Electrons at fillings 2/9, 2/5 and 4/7 of the n = 1 Landau level, in a square quantum well

Spin-polarized electrons on the infinite plane are confined to the n = 1 Landau level, with ν particles per flux quantum. Lengths are in magnetic lengths ℓ, and energies in e²/ℓ. The heights z and z′ are averaged over the lowest subband of a well of width 5, with density ∝ sin²(πz/5). The pair potential is v(r) = ⟨1/√(r² + (z − z′)²)⟩, with transform v̂(k) = (2π/k)⟨exp(−k|z − z′|)⟩. The level's form factor is F = 1 − (1/2)x, with x = k². We bound ε, the least interaction energy per particle less the uniform mean field, in this projected model.

Bounds are rounded outwards: lower ones and their terms down, and upper ones (the trial states' energies) up. Gaps and percentages come from the printed numbers.

The guiding centres Rⱼ have a structure factor s = ⟨|Σⱼ exp(ik·Rⱼ)|²⟩/N ≥ 0, averaged over angles and without the mean density's peak. Write x = k² and [f] = ∫s f exp(−x/2) dx. A particle has on average aₘ = 2ν − 2(−1)ᵐ + [Lₘ] ≥ 0 partners of relative angular momentum m, with Laguerre's Lₘ(x). The statistics make aₘ = 0 for even m. Pairs of holes can't be negative in number either, so aₘ ≥ 8 − 4/ν for odd m. With U = (1 − (1/2)x)² v̂/(4π), ε = ε₀ + [U]/2, where ε₀ = −½∫U exp(−x/2) dx = −0.26852, rounded down. Since s ≥ 0, any W ≤ U has [W] ≤ [U]. A certificate is a W whose moment the constraints bound from below. Interval arithmetic proves each inequality for all x > 0.

Those are the pair constraints. For three-fermion operators O, ⟨O†O + OO†⟩ ≥ 0 gives matrix conditions on the same unknowns. T2 is for a pair with odd m and a hole with angular momentum j about it, up to some m + j. Its diagonal is aₘ/4 + [ψ] ≥ 1, where ψ = 2(i!/(i + l)!) xˡ Lᵢ⁽ˡ⁾(x)² exp(−x/2), i = min(m, j) and l = |m − j|. T1 is for three particles, up to some total angular momentum, and starts with 3a₁ + a₃ ≥ 16 − 16/(3ν).

ν = 2/9.
W = 0.0719L₀ + 0.0305L₁ + 0.0403L₂ + 0.0157L₃ + 0.0053L₄ + 0.0014L₅ = 0.1651 − 0.1864x + 0.1332x²/2 − 0.0509x³/6 + 0.0123x⁴/24 − 0.0014x⁵/120 ≤ U

x | 0.5 | 1 | 1.7 | 4 | 6 | 10 | 14.3
U | 0.2164 | 0.0560 | 0.0032 | 0.0675 | 0.1856 | 0.4578 | 0.7669
W | 0.0875 | 0.0373 | 0.0031 | 0.0614 | 0.1854 | 0.4361 | 0.7660

So [W] = 0.1398 − 0.3302ν + 0.0305a₁ + 0.0157a₃ + 0.0014a₅, and ε ≥ −0.26852 + 0.03321 = −0.23531.

ν = 2/5. Use T2 for m = 1 and j = 2, with ψ = x(2 − x)² exp(−x/2). The optimum with pair constraints alone violates it, with a₁/4 + [ψ] = 0.710.
W = 0.02073L₀ + 0.0045275L₁ + 0.01578L₂ + 0.0018L₃ + 0.01559ψ = 0.0428375 − 0.0414875x + 0.02118x²/2 − 0.0018x³/6 + 0.01559ψ ≤ U

x | 0.5 | 1 | 1.9 | 4 | 6.8 | 10 | 13.6
U | 0.2164 | 0.0560 | 0.0003 | 0.0675 | 0.2377 | 0.4578 | 0.7160
W | 0.0384 | 0.0211 | 0.0003 | 0.0609 | 0.2376 | 0.4542 | 0.7145

So [W] = 0.042245 + 0.00159a₃ + 0.01559(a₁/4 + [ψ] − 1) + 0.00021(3a₁ + a₃ − 8/3), and ε ≥ −0.26852 + 0.02112 = −0.24740.

ν = 4/7. Use T2 for m = 1 and j = 2, with ψ = x(2 − x)² exp(−x/2). The optimum with pair constraints alone violates it, with a₁/4 + [ψ] = 0.772.
W = 0.0246L₀ + 0.00815L₁ + 0.0167L₂ + 0.002L₃ + 0.017ψ = 0.05145 − 0.04755x + 0.0227x²/2 − 0.002x³/6 + 0.017ψ ≤ U

x | 0.5 | 1 | 1.8 | 4 | 7.1 | 10 | 13.4
U | 0.2164 | 0.0560 | 0.0014 | 0.0675 | 0.2576 | 0.4578 | 0.7015
W | 0.0454 | 0.0252 | 0.0012 | 0.0583 | 0.2569 | 0.4509 | 0.6867

So [W] ≥ 0.02986 + 0.0007(a₃ − 1) + 0.017(a₁/4 + [ψ] − 1) + 0.0013(3a₁ + a₃ − 20/3), and ε ≥ −0.26852 + 0.01493 = −0.25359.

Upper bounds come from Hartree–Fock states. Uniform occupation gives νε₀, and each density wave adds its direct energy less its exchange.

State | ν = 2/9 | ν = 2/5 | ν = 4/7
uniform occupation | −0.0596 | −0.1074 | −0.1534
stripes | −0.1942 (period 5.5) | −0.2195 (period 5.1) | −0.2338 (period 5.1)
triangular Wigner crystal | −0.2179 | −0.2242 | −0.2359 (of holes)
triangular crystal of 2-particle bubbles | −0.1918 | −0.2268 | −0.2387 (of holes)
triangular crystal of 3-particle bubbles | – | −0.2162 | −0.2329 (of holes)

Optimized lower bounds follow, first from the pair constraints up to a given m, and last with one group of them left out.

Constraints | ν = 2/9 | ν = 2/5 | ν = 4/7 | Time
s ≥ 0 alone | −0.2686 | −0.2686 | −0.2686 | –
m ≤ 1 | −0.2686 | −0.2686 | −0.2686 | 0.03 s
m ≤ 3 | −0.2398 | −0.2495 | −0.2552 | 0.04 s
m ≤ 5 | −0.2353 | −0.2493 | −0.2552 | 0.05 s
m ≤ 7 | −0.2349 | −0.2490 | −0.2550 | 0.05 s
m ≤ 11 | −0.2347 | −0.2490 | −0.2550 | 0.07 s
m ≤ 15 | −0.2345 | −0.2490 | −0.2550 | 0.1 s
m ≤ 19 | −0.2344 | −0.2490 | −0.2550 | 0.1 s
pairs and T1 to 15 | −0.2344 | −0.2478 | −0.2531 | 0.2 s
pairs and T2 to 4 | −0.2344 | −0.2473 | −0.2534 | 0.1 s
pairs and T2 to 10 | −0.2338 | −0.2440 | −0.2510 | 0.4 s
pairs and T1 to 15 and T2 to 16 | −0.2319 | −0.2418 | −0.2495 | 1.6 s
m ≤ 19 without the statistics' zeros | −0.2346 | −0.2491 | −0.2551 | –
m ≤ 19 without aₘ ≥ 0 | −0.2459 | −0.2511 | −0.2550 | –
m ≤ 19 without hole pairs | – | – | −0.2560 | –

With gaps relative to the best trial state's gain over uniform occupation:
At ν = 2/9, −0.2319 ≤ ε ≤ −0.2179 (8.8%); T1 and T2 close 15% of the gap that pairs leave.
At ν = 2/5, −0.2418 ≤ ε ≤ −0.2268 (13%); T1 and T2 close 32% of the gap that pairs leave.
At ν = 4/7, −0.2495 ≤ ε ≤ −0.2387 (13%); T1 and T2 close 34% of the gap that pairs leave.

The first amplitudes at the relaxations' optima are uncertified, and 0 means under 0.0005.

m | 1 | 3 | 5 | 7
pseudopotential Vₘ | 0.355 | 0.277 | 0.219 | 0.186
ν = 2/9: aₘ with pair constraints | 0 | 0 | 0 | 3.39
with T1 and T2 | 0 | 0 | 1.17 | 0.85
in the best trial state | 0.03 | 0.31 | 1.03 | 1.64
ν = 2/5: aₘ with pair constraints | 0.65 | 0 | 5.01 | 2.07
with T1 and T2 | 0.90 | 0.53 | 2.87 | 1.67
in the best trial state | 1.14 | 0.86 | 1.67 | 2.07
ν = 4/7: aₘ with pair constraints | 1.66 | 1.00 | 4.83 | 2.42
with T1 and T2 | 1.79 | 1.52 | 3.18 | 2.32
in the best trial state | 1.91 | 1.82 | 2.41 | 2.66